Bounds on ground-state correlations in the Hubbard model on the square lattice at n = 1/3

Spin-½ electrons move on an infinite two-dimensional lattice. The bond vectors, in the lattice basis, are (1,0), (0,1). Each site has four bonds.

  H = −Σ_bonds t T_ij + Σ_sites U d_i,

with T_ij = Σ_σ (c†_iσ c_jσ + h.c.), n_i = n_i↑ + n_i↓ and d_i = n_i↑ n_i↓. Here t = 1 and U = 2. There are n = 1/3 electrons per site, and e is the ground-state energy per site. What can be proved about ⟨d(00)⟩ and ⟨S(00)·S(01)⟩, with S_i the spin at i, and about other local means, in any ground state averaged over the translations and point symmetries of H? Sites are named by position, so 10 is the site at (1,0).

Bounds and proved ranges are rounded outwards (lower ends down, upper ends up). Percentages and ratios come from the printed numbers.

Averaging also over spin rotations changes none of the means bounded here. The state's expectation values (moments) have the given density, and obey four more kinds of constraint. Minimizing and maximizing a mean over all symmetric moments that do so is a semidefinite program, whose dual certifies the range.

Positivity: ⟨O†O⟩ ≥ 0 for every O on one bond, and for all linear combinations of the following. Operators are taken from windows: those of radius 0 to 2, counted in bonds, around the sites 00 01 10 hold 3, 10 and 21 sites. The largest supplies c_i; b_i. That of radius 1 supplies S_i; {n_i, n_i²}; c_i c_i; c†_i c_j; c_i c_j; ñ_i c_j; S_i c_j; c†_i c_j c_j; S_i S_j. Here a pair i, j is a bond; ñ_i = n_i − 1; b_iσ = (2n_i,−σ − 1)c_iσ. Adjoints and all spin components are included. Positivity is also imposed for all O on the sites 00 01 10 11. These involve 734 moments and give e ≥ −1.0323.

Energy: a ground state lies below every trial state. Uncorrelated sites, filled at random so as to minimize just the on-site terms, have energy 0. A Hartree–Fock state with no appreciable local spins and about equal densities on all sites gives e ≤ −0.9581. Separate strips holding 7/8 of the bonds, in matrix-product states of bond dimension 50, give e ≤ −0.8887. So the moments' energy is held below −0.9581.

Stationarity: ⟨[H, O]⟩ = 0 for every number-conserving O. A search among O of low degree gave seven independent equations with no new moments, raising the bound to −1.0322. An example follows. We write P_ij = c†_i↑ c†_i↓ c_j↓ c_j↑ + h.c., X_ij = Σ_σ (c†_iσ c_jσ + h.c.) n_i,−σ, Y_ij = Σ_σ (c†_iσ c_jσ + h.c.)(n_i,−σ − n_j,−σ)², S_ij = ½ c†_i σ c_j + h.c. (σ being the Pauli matrices) and R_kij = c†_k↑ c†_k↓ (c_i↓ c_j↑ + c_j↓ c_i↑) + h.c.
O = Σ_σ n_i,−σ c†_iσ c_jσ − h.c., with i = 20, j = 10, gives after merging equivalent terms
  4⟨d(10)⟩ − ⟨n(10) n(20)⟩ + 4⟨S(10)·S(20)⟩ + 2⟨P(10,20)⟩ + ⟨Y(10,20)⟩ + 2⟨X(10,21)⟩ + ⟨X(00,20)⟩ − ⟨n(20) T(10,21)⟩ + 4⟨S(20)·S(10,21)⟩ + 2⟨R(20,10,21)⟩ − 0.5⟨n(20) T(10,30)⟩ + 2⟨S(20)·S(10,30)⟩ + ⟨R(20,10,30)⟩ = 0.
Without stationarity, the moments found at the lowest and highest ⟨d(00)⟩ make it −0.29 and 0.44.

Stability: the state is a ground state of H − μN for some chemical potential μ, so ⟨O†[H − μN, O]⟩ ≥ 0. This is imposed for linear combinations of one-site operators from the window of radius 1. Since μ is unknown, they have to conserve N. For Hermitian O it is the sum rule ⟨[O, [H, O]]⟩ ≥ 0:
  O = d(00) gives 4⟨X(00,01)⟩ ≥ 0;
  O = n(00) gives 4⟨T(00,01)⟩ ≥ 0.

The table has the proved ranges as constraints are added, and then as some are weakened again.
constraints | ⟨d(00)⟩ | ⟨S(00)·S(01)⟩ | seconds
single bonds and energy | 0.0000 to 0.1200 | −0.206 to 0.024 | <0.1
positivity and energy | 0.0005 to 0.0477 | −0.053 to 0.006 | 9
+ stationarity | 0.0036 to 0.0347 | −0.050 to 0.006 | 10
+ stability | 0.0036 to 0.0347 | −0.050 to 0.006 | 10
no energy ceiling | 0.0000 to 0.1667 | −0.113 to 0.084 | 7
no energy ceiling and no stability | 0.0000 to 0.1667 | −0.113 to 0.084 | 7
For ⟨d(00)⟩, stationarity narrows the range by 34%. With no ceiling it is 5.4 times as wide. For ⟨S(00)·S(01)⟩, stationarity narrows the range by 5.1%. With no ceiling it is 3.5 times as wide.

With all constraints, the proved ranges are these, beside uncertified values.
mean | bonds apart | proved range | best trial state
⟨d(00)⟩ | 0 | 0.0036 to 0.0347 | 0.0278
⟨T(00,01)⟩ | 1 | 0.482 to 0.535 | 0.507
⟨T(00,20)⟩ | 2 | 0.073 to 0.317 | 0.178
⟨T(00,11)⟩ | 2 | 0.302 to 0.438 | 0.372
⟨S(00)·S(01)⟩ | 1 | −0.050 to 0.006 | −0.024
⟨S(00)·S(20)⟩ | 2 | −0.110 to 0.098 | −0.003
⟨S(00)·S(11)⟩ | 2 | −0.087 to 0.023 | −0.013
⟨n(00) n(01)⟩ | 1 | 0.036 to 0.139 | 0.079
⟨n(00) n(20)⟩ | 2 | 0.000 to 0.231 | 0.107
⟨n(00) n(11)⟩ | 2 | 0.023 to 0.195 | 0.094
⟨P(00,01)⟩ | 1 | −0.010 to 0.059 | 0.032

The sign of the spin correlation is left open for ⟨S(00)·S(01)⟩, ⟨S(00)·S(20)⟩ and ⟨S(00)·S(11)⟩. The energy itself is known to 7.7% of the 0.9581 gained over the uncorrelated sites: −1.0322 ≤ e ≤ −0.9581.